An electron and a repulsive charge in a slit ball: hypervirial bounds

In effective atomic units, H = −½∇² + 1/r acts in the 3D continuum region r < 1.5, 0 < φ < 2π, with ψ = 0 at r = 1.5 and ψ = 0 on the flat part of the boundary. The wave function is regular at r = 0. Use moments of the density to locate E, the lowest level with the angular factor (sin θ)^(1/2) sin(φ/2), and its force on the wall at r = R = 1.5, meaning −∂E/∂R at fixed potential. Levels are counted within that sector.

Bounds, including intermediate ones, are rounded outwards (lower ones down, upper ones up), and the e at which the search starts is rounded down. Gaps come from the printed numbers.

With r = 1.5x and e = 4.5E, u = r × (radial function) obeys −u″ + Qu = eu, where Q = (3/4)/x² + 3/x. Let ∫u² dx = 1 and w = u′(1)². For g(0) = 0, the commutator with g∂ + ∂g gives ⟨Dg⟩ = g(1)w, where Dg = ½g‴ + 2(e − Q)g′ − Q′g. So
  g = x: w = 2e − 3⟨1/x⟩
  g = x²: w = 4e⟨x⟩ − (3/2)⟨1/x⟩ − 9
  g = x³: w = 6e⟨x²⟩ − 15⟨x⟩
  g = x⁴: w = 8e⟨x³⟩ + (15/2)⟨x⟩ − 21⟨x²⟩
  g = x⁵: w = 10e⟨x⁴⟩ + 24⟨x²⟩ − 27⟨x³⟩
  g = x⁶: w = 12e⟨x⁵⟩ + (105/2)⟨x³⟩ − 33⟨x⁴⟩
  g = x⁷: w = 14e⟨x⁶⟩ + 96⟨x⁴⟩ − 39⟨x⁵⟩
  g = x⁸: w = 16e⟨x⁷⟩ + (315/2)⟨x⁵⟩ − 45⟨x⁶⟩
If Dg > 0 inside and g(1) ≤ 0, the two sides have opposite signs, so no level has that e. Dg is linear in e, so checking two energies excludes all between. The windows below are placed knowing the levels, from local-energy bounds.

Since 1/r ≥ 2/3, and the lowest level without it is at least 3.262, E ≥ 3.928. The search therefore starts at e = 17.

g = 3x − 13x² + 70x³ − 164x⁴ + 152x⁵ − 48x⁶ has g(1) = 0 and
  x·Dg = e(6x − 52x² + 420x³ − 1312x⁴ + 1520x⁵ − 576x⁶) + 21/2 + 117x − 2280x² + 7092x³ − 6624x⁴ + 1584x⁵.
At e = 17 that is 21/2 + 219x − 3164x² + 14232x³ − 28928x⁴ + 27424x⁵ − 9792x⁶, which stays above 0.84 on 0 < x < 1, coming closest near x = 0.29.
At e = 18 that is 21/2 + 225x − 3216x² + 14652x³ − 30240x⁴ + 28944x⁵ − 10368x⁶, which stays above 0.071 on 0 < x < 1, coming closest near x = 0.63.
This excludes 17 ≤ e ≤ 18.

g = 3x − 19x² + 101x³ − 308x⁴ + 443x⁵ − 292x⁶ + 72x⁷ has g(1) = 0 and
  x·Dg = e(6x − 76x² + 606x³ − 2464x⁴ + 4430x⁵ − 3504x⁶ + 1008x⁷) + 39/2 + 171x − 3825x² + 17100x³ − 27291x⁴ + 16548x⁵ − 2808x⁶.
At e = 18 that is 39/2 + 279x − 5193x² + 28008x³ − 71643x⁴ + 96288x⁵ − 65880x⁶ + 18144x⁷, which stays above 0.43 on 0 < x < 1, coming closest near x = 0.86.
At e = 19 that is 39/2 + 285x − 5269x² + 28614x³ − 74107x⁴ + 100718x⁵ − 69384x⁶ + 19152x⁷, which stays above 0.37 on 0 < x < 1, coming closest near x = 0.66.
This excludes 18 ≤ e ≤ 19.

g = x − 4x² − 13x³ − 51x⁴ + 478x⁵ − 947x⁶ + 745x⁷ − 209x⁸ has g(1) = 0 and
  x·Dg = e(2x − 16x² − 78x³ − 408x⁴ + 4780x⁵ − 11364x⁶ + 10430x⁷ − 3344x⁸) + 3 + 36x − (375/2)x² + 12543x³ − (125247/2)x⁴ + 102771x⁵ − (123945/2)x⁶ + 9405x⁷.
At e = 30 that is 3 + 96x − (1335/2)x² + 10203x³ − (149727/2)x⁴ + 246171x⁵ − (805785/2)x⁶ + 322305x⁷ − 100320x⁸, which stays above 1.8 on 0 < x < 1, coming closest near x = 0.69.
At e = 37 that is 3 + 110x − (1559/2)x² + 9657x³ − (155439/2)x⁴ + 279631x⁵ − (964881/2)x⁶ + 395315x⁷ − 123728x⁸, which stays above 2 on 0 < x < 1, coming closest near x = 0.34.
This excludes 30 ≤ e ≤ 37.

Local-energy bounds show that the lowest level is the only one between e = 19 and 30, with the next Δ ≈ 36.3 higher. For each degree of g, linear programs extend chains of excluded windows inwards from those two values until the steps become small, each aimed part of the way to the known level and checked exactly. On what is left, any g with g(1) = 1 puts w between the extremes of Dg.
degree | new windows | e ≥ | e ≤ | gap/Δ | w ≥ | w ≤ | seconds
4 | 0 | 19 | 30 | 0.30 | 29 | 54 | 0.06
6 | 0 | 19 | 30 | 0.30 | 32 | 54 | 0.08
8 | 12 | 20.37 | 21.04 | 0.018 | 34.8 | 36.2 | 0.3
10 | 11 | 20.658 | 20.685 | 7.4e-4 | 35.458 | 35.528 | 0.3
12 | 10 | 20.6674 | 20.6764 | 2.5e-4 | 35.486 | 35.516 | 0.4
14 | 13 | 20.6710 | 20.6753 | 1.2e-4 | 35.497 | 35.513 | 0.6
16 | 8 | 20.6731 | 20.6752 | 5.8e-5 | 35.5049 | 35.5116 | 0.6
The best of these give 4.59402 ≤ E ≤ 4.59449, and the force w/(2R³) = w/6.75 lies between 5.25998 and 5.26098.

The eigenfunction has e ≈ 20.67, ⟨1/x⟩ ≈ 1.946, ⟨x⟩ ≈ 0.5735 and ⟨x²⟩ ≈ 0.3556 (uncertified), so the first relation reads w ≈ 41.34 − 5.84 ≈ 35.5.